Spin conditions in density-matrix bounds: CrSi, (8e, 9o)

The bond length is set to 2.35 Å. H is the Coulomb Hamiltonian of 8 electrons in the 9 natural orbitals of a CASSCF/def2-TZVP solution, averaged equally over ⁵A₂ and ³A₂, with 15 inner orbitals (9 a₁, 3 b₁, 3 b₂) kept full. This finite model is defined by its integrals in double precision, and its lower bounds say nothing about the continuum.

Orbitals (C2v labels; main atomic weights):
1 (b₁), 2 (b₂): π; Cr 3d 53%, Si 3p 46%
3 (a₁): σ; Cr 3d 50%, Si 3p 44%
4 (a₁), 5 (a₂): Cr 3dδ
6 (a₁): σ*; Cr 3d 46%, Si 3p 41%
7 (b₁), 8 (b₂): π*; Si 3p 51%, Cr 3d 47%
9 (a₁): σ*; Cr 4s 73%, Si 3p 12%, non-valence 11%

The determinant Φ with occupations |221111000⟩ and unpaired spins up lies at −1331.9172 hartree. E is H's lowest quintet eigenvalue, in millihartree (mEh) from there, and −E will be called the correlation energy. How much does each way of imposing the spin tighten the lower bound, and can the bounds order the quintet and the triplet of this H?

Energy bounds are rounded outwards (lower ones down, upper ones up). The gaps and percentages that follow come from the printed numbers.

⟨H⟩ is linear in the one- and two-electron density matrices (the moments), so its minimum under conditions that every state obeys is a lower bound, here certified in interval arithmetic. The minimizing moments are called the optimum. With annihilators a, occupations n = a†a and their total N, ⟨B†B⟩ ≥ 0 for any linear combination B of monomials aa (D), a†a† (Q) or a†a (G). For aaa (T1) or a†aa (T2), the three-electron terms cancel in ⟨B†B + BB†⟩ ≥ 0. T2′ is ⟨B†B + CC†⟩ ≥ 0, where C is of type a†aa and B adds single annihilators to it.

Full CI (680 ⁵A₂ functions) gives a state Ψ with the leading weights |221111000⟩ 0.211, |211111010⟩ 0.094, |121111100⟩ 0.094, |111111110⟩ 0.088, |122110100⟩ 0.061, |212110010⟩ 0.061 and occupations 1.313, 1.313, 1.094, 1.000, 1.000, 0.890, 0.687, 0.687, 0.016. With such a weight, Φ may lie well above the Hartree–Fock determinant, which would make relative gaps look smaller. Another quintet lies only about 18 mEh higher, so an optimum may resemble a mixture of states more than Ψ. Ψ proves E ≤ −277.66 and is numerically exact, so a lower bound's gap to that is its own slack. The lowest singlet (¹A₁, led by |222101000⟩ 0.185, |221102000⟩ 0.104) is at most −177.6, the lowest triplet (³A₂, led by |222110000⟩ 0.145, |221111000⟩ 0.091) is at most −274.97, the lowest septet (⁷A₂, led by |211111010⟩ 0.266, |121111100⟩ 0.266) is at most −277.3 and the lowest nonet (⁹A₂, led by |111111110⟩ 0.987, |111110111⟩ 0.013) is at most −274.5.

With only ⟨X(N − 8)⟩ = 0, for X = 1 or a†a, every spin is admitted. ⟨X(S_z − 2)⟩ = 0 admits every S ≥ 2. ⟨S²⟩ = 6 on spin-averaged moments admits mixtures, such as 3/5 triplet and 2/5 septet (3/5×2 + 2/5×12 = 6). Those trial states give 3/5×(−274.97) + 2/5×(−277.3) ≈ −275.9, which is above E, so this mixture does no harm. One can also fix ⟨S²⟩ together with any S_z of the quintet. In the top component, S_z = 2, which is Ψ's and has 6 ↑ and 2 ↓ electrons, ⟨S₋S₊⟩ = 6 − 2×3 = 0, so ⟨XS₊⟩ = 0 as well.

Lower bounds on E, with gaps over the correlation energy (– was not run):
imposed | moments | DQG | DQG+T1 | DQG+T1+T2′ | seconds | ⟨S²⟩ at DQG
no spin | 498 | −317.9 (14%) | −303.9 (9.5%) | −287.93 (3.7%) | 0.5/0.9/6.8 | 7.29
S², averaged | 498 | −317.4 (14%) | −303.7 (9.4%) | −287.64 (3.6%) | 0.3/0.9/5.7 | 6.00
S_z = 2 alone | 1,279 | −302.7 (9.0%) | −292.32 (5.3%) | – | 2.1/4.2 | 10.62
S², S_z = 0 | 1,279 | −317.0 (14%) | −303.1 (9.2%) | – | 2.1/3.9 | 6.00
S², S_z = 1 | 1,279 | −312.8 (13%) | −300.5 (8.2%) | – | 2.0/4.3 | 6.00
S², S_z = 2, S₊ | 1,279 | −295.54 (6.4%) | −288.05 (3.7%) | −280.61 (1.1%) | 2.7/5.0/39 | 6.00

The top component closes 55% of the averaged DQG gap.

With S_z = 2 alone, the DQG optimum breaks ⟨XS₊⟩ = 0 for X = a†₆↓a₆↑.
term of XS₊ | Ψ | that optimum
a†₁↑a†₆↓a₆↑a₁↓ | 0.005 | 0.098
a†₂↑a†₆↓a₆↑a₂↓ | 0.005 | 0.098
a†₃↑a†₆↓a₆↑a₃↓ | 0.009 | 0.091
a†₄↑a†₆↓a₆↑a₄↓ | −0.021 | 0.100
a†₅↑a†₆↓a₆↑a₅↓ | −0.021 | 0.100
n₆↓ − n₆↑n₆↓ | 0.016 | 0.119
a†₆↓a†₇↑a₇↓a₆↑ | 0.004 | 0.044
a†₆↓a†₈↑a₈↓a₆↑ | 0.004 | 0.044
a†₆↓a†₉↑a₉↓a₆↑ | −0.001 | 0.002
sum | 0.000 | 0.696

Even in the top component, the DQG optimum violates T1, for example on orbitals 1 [π] and 7 [π*]. For B = a₇↑a₁↓a₁↑ (braces are anticommutators), {B†, B} = n₁↑n₁↓n₇↑ + (1−n₁↑)(1−n₁↓)(1−n₇↑) = 1 − n₁↑ − n₁↓ − n₇↑ + n₁↑n₁↓ + n₁↑n₇↑ + n₁↓n₇↑ has the rounded mean 0.000 in Ψ, but −0.025 in that optimum. Alone, this inequality gives E ≥ −295.42, closing 0.7% of the gap.

There too, the DQG optimum violates T2, for example on orbitals 1, 2 [π] and 7, 8 [π*]. Take B₁ = a†₂↑a₁↓a₁↑ and B₂ = a†₈↑a₇↑a₁↓.
rounded mean of | Ψ | DQG
{B₁†, B₁} = n₁↑n₁↓(1−n₂↑) + (1−n₁↑)(1−n₁↓)n₂↑ = n₂↑ + n₁↑n₁↓ − n₁↑n₂↑ − n₁↓n₂↑ | 0.193 | 0.196
{B₂†, B₂} = n₁↓n₇↑(1−n₈↑) + (1−n₁↓)(1−n₇↑)n₈↑ | 0.046 | 0.066
{B₁†, B₂} = −[n₁↓ + (1−n₁↓)]a†₁↑a†₈↑a₇↑a₂↑ = −a†₁↑a†₈↑a₇↑a₂↑ | −0.066 | −0.126
In the last column the cross term's size exceeds the Cauchy–Schwarz limit √(0.196×0.066) = 0.114. For B = B₁ + 2B₂, ⟨B†B + BB†⟩ = 0.196 + 4×0.066 − 4×0.126 = −0.044, against 0.113 in Ψ. Alone, this 2×2 block gains next to nothing.

With averaged moments, the DQG optimum violates T1, for example on orbitals 1 [π] and 7 [π*]. For B = a₇↑a₁↓a₁↑, {B†, B} = n₁↑n₁↓n₇↑ + (1−n₁↑)(1−n₁↓)(1−n₇↑) = 1 − n₁↑ − n₁↓ − n₇↑ + n₁↑n₁↓ + n₁↑n₇↑ + n₁↓n₇↑ has the rounded mean 0.000 in the averaged Ψ, but −0.029 in that optimum.

The triplet is bounded with averaged moments and ⟨S²⟩ = 2. With the top component's bounds and the two trial energies, that encloses its height above the quintet.
conditions | triplet ≥ | at least | at most
DQG | −309.4 | −309.4 − (−277.66) = −31.74 | −274.97 − (−295.54) = 20.57
DQG+T1 | −299.6 | −299.6 − (−277.66) = −21.94 | −274.97 − (−288.05) = 13.08
DQG+T1+T2′ | −280.78 | −280.78 − (−277.66) = −3.12 | −274.97 − (−280.61) = 5.64
No rung decides the order.